Weighted clusters for the spin-1/2 XXZ model on the stacked triangular lattice, J = (1, 0.8), Δ = −0.5

Spins 1/2 sit on the infinite stacked triangular lattice (identical layers directly above each other). Its 3D cell has one site (A), and A(1,0,0) is A shifted by (1,0,0) cells. Each cell's four bonds form two symmetry classes:
class 1, J₁ = 1: A–A(1,0,0), A–A(0,1,0), A–A(1,−1,0) (in a layer, making sheets)
class 2, J₂ = 0.8: A–A(0,0,1) (between layers, making chains)
H = Σ J (SˣᵢSˣⱼ + SʸᵢSʸⱼ + Δ SᶻᵢSᶻⱼ) counts each bond once, with Δ = −0.5 and ħ = 1. Bound the ground-state energy per site, e.

Bounds are rounded outwards (lower ones down, upper ones up), and a tiny safety margin can shift even round values. Gaps and percentages come from the printed numbers.

Let t₁, t₂ be the means of ⟨SˣSˣ + SʸSʸ⟩ over each class and z₁, z₂ those of ⟨SᶻSᶻ⟩ over each class. Then e = 3t₁ + 0.8 t₂ − 1.5 z₁ − 0.4 z₂. One bond splits by its total Sᶻ, with levels −0.375, 0.625, −0.125 in class 1; −0.3, 0.5, −0.1 in class 2. Term by term, e ≥ −3 × 0.375 − 0.3 = −1.4250.

Any state bounds e from above. These repeat a unit along the given cell vectors, perhaps with commuting or disjoint gates on top, so that interval arithmetic can evaluate them on the infinite lattice.
optimized unit | repeated by | e ≤
six unentangled spins | (2,−1,0) (1,1,0) (0,0,2) | −0.575 + 10⁻⁶
six spins with 24 commuting gates exp(−iθSᶻSᶻ), one a bond, in local axes | (2,−1,0) (1,1,0) (0,0,2) | −0.5776
one 6-site cluster | (2,−1,0) (1,1,0) (0,0,2) | −0.5764
one 6-site cluster joined by two 3-site gates | (2,−1,0) (1,1,0) (0,0,2) | −0.5764

For Anderson's cluster bound, spread one cell's total couplings, 3 for t₁, 0.8 for t₂, −1.5 for z₁ and −0.4 for z₂, over the matching terms in a cluster, to make an operator W. Averaged over its symmetry copies, ⟨W⟩ = e in the ground state, so e ≥ λ for its lowest eigenvalue λ. The weights can be tuned, and other terms added with weights that cancel over equivalent places, since neither changes that average. These are six of 39 clusters tried with tuned weights, each the best trade-off of bound and simplicity in its size range, except III, picked as a weaker contrast:
I, a class-2 bond with three of its 14 neighbours: A, A(0,0,1), A(−1,0,0), A(0,−1,0), A(−1,1,0)
II, A with six of its eight neighbours: A, A(0,−1,0), A(−1,1,0), A(0,1,0), A(1,−1,0), A(0,0,1), A(0,0,−1)
III, a class-2 bond with six of its 14 neighbours: A, A(0,0,1), A(−1,0,0), A(0,−1,0), A(−1,1,0), A(0,1,0), A(1,−1,0), A(1,0,0)
IV, a class-1 triangle with six of its 15 neighbours: A, A(1,0,0), A(0,1,0), A(0,0,1), A(0,0,−1), A(1,0,1), A(1,0,−1), A(0,1,1), A(0,1,−1)
V, A with its eight neighbours and two further sites: A, A(0,0,1), A(0,0,−1), A(0,0,2), A(0,0,−2), A(1,0,0), A(−1,0,0), A(0,1,0), A(0,−1,0), A(1,−1,0), A(−1,1,0)
VI, A with its eight neighbours and four further sites: A, A(0,0,1), A(0,0,−1), A(0,0,2), A(0,0,−2), A(0,0,3), A(0,0,−3), A(1,0,0), A(−1,0,0), A(0,1,0), A(0,−1,0), A(1,−1,0), A(−1,1,0)

The table has certified lower bounds on e, with the number of free weights in brackets. The gap is from a row's best bound to the best trial state's energy, relative to that energy's magnitude, 0.5776.
cluster | sites | bonds by class | equal weights | tuned weights | added pair terms | added four-site terms | gap | seconds
I | 5 | 5+1 | −0.7672 | −0.6435 (4) | −0.6428 (6) | −0.6417 (10) | 11% | 0.1
II | 7 | 6+2 | −0.6123 | −0.5990 (2) | none free | none free | 3.7% | 0.6
III | 8 | 12+1 | −0.7438 | −0.6271 (2) | none free | −0.6263 (3) | 8.4% | 0.7
IV | 9 | 9+6 | −0.5943 | −0.5938 (2) | none free | −0.5936 (12) | 2.8% | 0.9
V | 11 | 12+4 | −0.6784 | −0.5901 (4) | −0.5898 (6) | −0.5897 (9) | 2.1% | 2
VI | 13 | 12+6 | −0.6761 | −0.5888 (6) | −0.5884 (14) | not run | 1.9% | 2
On VI, tuned weights close 89% of the gap from −0.6761 and added pair terms 0.41%. The 7 sites of II beat the 8 of III by 0.0273.

Number the sites of V from 1 to 11. Each row's terms share its weight evenly.
for | terms | equal weight | mean in a ground state of that W | tuned weight
t₁ | 1–6, 1–7, 1–8, 1–9, 1–10, 1–11 | 1.5 | −0.035 | 2.02
t₁ | 6–8, 6–10, 7–9, 7–11, 8–11, 9–10 | 1.5 | −0.301 | 0.98
t₂ | 1–2, 1–3 | 0.4 | −0.288 | 0.61
t₂ | 2–4, 3–5 | 0.4 | −0.374 | 0.19
z₁ | 1–6, 1–7, 1–8, 1–9, 1–10, 1–11 | −0.75 | −0.003 | −1
z₁ | 6–8, 6–10, 7–9, 7–11, 8–11, 9–10 | −0.75 | −0.069 | −0.5
z₂ | 1–2, 1–3 | −0.2 | −0.058 | −0.3
z₂ | 2–4, 3–5 | −0.2 | −0.127 | −0.1
Equal weights let t₁ be −0.301 on 6–8 but −0.035 on the equivalent 1–6. Tuning gives these two terms the weights 0.16 and 0.34, and both means become −0.132 in a mixture of the tuned W's lowest states. For total Sᶻ = 1/2, 3/2, 5/2, 7/2, 9/2, W's lowest levels are −0.5900, −0.5872, −0.5800, −0.5748, −0.5500, and no other sector goes below the least of them. With these rounded weights, interval Cholesky factorization proves W ≥ −0.5901, so e ≥ −0.5901.

The best lower bound is the table's entry for VI with added pair terms, whose certificate isn't printed. So −0.5884 ≤ e ≤ −0.5776, which is 0.0026 to 0.0134 below the unentangled state's −0.575. Diagonalizing 16 sites with periods (2,0,1) (2,−2,−1) (0,2,−2) gives an uncertified −0.4989, which the upper bound rules out for the infinite lattice.
uncertified mean | optimum of cluster VI | best trial state | difference × coefficient in e
t₁ | −0.1316 | −0.1243 | 0.0219
t₂ | −0.2924 | −0.2624 | 0.0240
z₁ | −0.0146 | 0.0000 | −0.0219
z₂ | −0.0464 | −0.0131 | −0.0133
The last column adds up to 0.0107, which differs from cluster VI's gap of 0.0108 owing to rounding.

Retuning cluster V, without added terms, at other values of Δ gives these bounds, beside its uncertified means:
Δ | e ≥ | t₁ | t₂ | z₁ | z₂
−1.1 | −1.0451 | 0.00 | 0.00 | 0.25 | 0.25
−0.9 | −0.8551 | 0.00 | 0.00 | 0.25 | 0.25
−0.7 | −0.6651 | 0.00 | 0.00 | 0.25 | 0.25
−0.3 | −0.6095 | −0.14 | −0.30 | −0.02 | −0.05
−0.1 | −0.6325 | −0.14 | −0.29 | −0.03 | −0.05
0.3 | −0.6874 | −0.14 | −0.28 | −0.04 | −0.05
Used as a trial state at another Δ, the original ground state has energy e + (3z₁ + 0.8 z₂)(Δ + 0.5), which can't be below that row's bound. Since e ≤ −0.5776, Δ = −0.1 gives 3z₁ + 0.8 z₂ ≥ (−0.6325 + 0.5776)/0.4 ≥ −0.138 and Δ = −0.7 gives 3z₁ + 0.8 z₂ ≤ (−0.6651 + 0.5776)/(−0.2) ≤ 0.438.